Temple and Schur bounds for Ni₅ as a centred tetrahedron

All 5 sites are Ni²⁺ (s = 1). H = Σ J Sᵢ·Sⱼ over 10 bonds (model values, cm⁻¹):
J = 24 on 3–4
J = 22 on 1–4
J = 20 on 1–2, 1–3, 2–3, 2–4
J = 11 on 4–5
J = 10 on 1–5, 2–5, 3–5
Bound E(S), the lowest energy of total spin S, and find the ground state's spin.

Bounds are rounded outwards (lower ones down, upper ones up), and the squared elements w and the terms of Schur's sum are rounded up. Errors and differences come from the printed numbers.

With S(…) summing spins, H is H₀ = 20 S₁·S₃ + 22 S(1,3)·S₄ + 20 S(1,3,4)·S₂ + 10 S(1,2,3,4)·S₅ plus V = 2 S₃·S₄ + S₄·S₅. If S(1,3), S(1,3,4) and S(1,2,3,4) have spins a, b and c, H₀ has Kambe's levels ε = −a(a+1) + b(b+1) + 5 c(c+1) + 5 S(S+1) − 92. Piece by piece,
  S₄·S(3,5) ≥ −1×(2 + 1) = −3
  S₃·S₄ ≥ −1×(1 + 1) = −2
Pairs in several pieces get their full J: 2×1 = 2 on 3–4. So V ≥ −3 − 2 = −5.

By Weyl, a sector's nth level is at least its nth ε − 5; ρ is this bound for n = 2. Its first Kambe state has ⟨H⟩ = η ≥ E, where each bond of V adds J × projection factors × the dot product of the groups it joins. V's squared elements w to other states follow from 6j symbols, and only nonzero ones are listed. Temple gives E ≥ η − Σw/(ρ − η) if η < ρ. The Schur complement gives E ≥ L if L < ρ and Σ w/(ε − 5 − L) ≤ η − L.

S = 1, 15 multiplets: (a, b, c) = (2, 1, 0) at ε = −86, (1, 1, 0) at −82, (0, 1, 0) at −80, (2, 1, 1) at −76, …
  η = −86 + 2×(1/2)×(−3) + 0 = −89, and ρ = −87.
  To (1, 1, 0) at −82: w = 2²×5/12 < 1.667
  To (2, 1, 1) at −76: w < 0.3334
  To (2, 2, 1) at −72: w = 1
  Temple: E ≥ −89 − 3.0004/2 ≥ −90.501.
  Schur: L = −89.728 works, as 1.667/2.728 + 0.3334/8.728 + 1/12.728 ≤ 0.6111 + 0.0382 + 0.0786 = 0.7279 ≤ 0.728.

S = 0, 6 multiplets: (a, b, c) = (2, 1, 1) at ε = −86, (1, 0, 1) at −84, (1, 1, 1) at −82, (2, 2, 1) at −82, …
  η = −86 + 2×(1/2)×(−3) + 1×(−1/4)×(−2) = −88.5, and ρ = −89.
  To (1, 1, 1) at −82: w = 2²×5/12 < 1.667
  To (2, 2, 1) at −82: w = 3/4 = 0.75
  Temple fails, as η ≥ ρ.
  Schur: L = −89.477 works, as 1.667/2.477 + 0.75/2.477 ≤ 0.673 + 0.3028 = 0.9758 ≤ 0.977.

Diagonalization certifies −89.38847 ≤ E(1) ≤ −89.38846. Errors from that upper end, relative to η − E ≈ −89 + 89.38846 = 0.38846, with Schur and Ritz keeping the lowest Kambe states exactly:
  Weyl: ≥ −91 (415%)
  Temple: ≥ −90.501 (286%)
  1 state: ≥ −89.728 (87%), ≤ −89 (100%)
  2 states: ≥ −89.445 (15%), ≤ −89.265 (32%)
  3 states: ≥ −89.411 (5.8%), ≤ −89.291 (25%)
  5 states: ≥ −89.406 (4.5%), ≤ −89.323 (17%)
  9 states: ≥ −89.38848 (<0.01%), ≤ −89.38838 (0.021%)
Second-order perturbation theory, −89 − 1.667/4 − 0.3334/10 − 1/14 ≈ −89.522, is too low by 34% of η − E.

For other spins Weyl gives E(2) ≥ −61 from (2, 1, 1), E(3) ≥ −11 from (2, 1, 2), E(4) ≥ 63 from (2, 2, 3), and no less for the rest. That leaves S = 0 and 1 open. With every sector diagonalized, E(1) ≤ −89.38846 and any other spin has E ≥ −89.0332, so 1 is lowest, by at least 0.35526 cm⁻¹.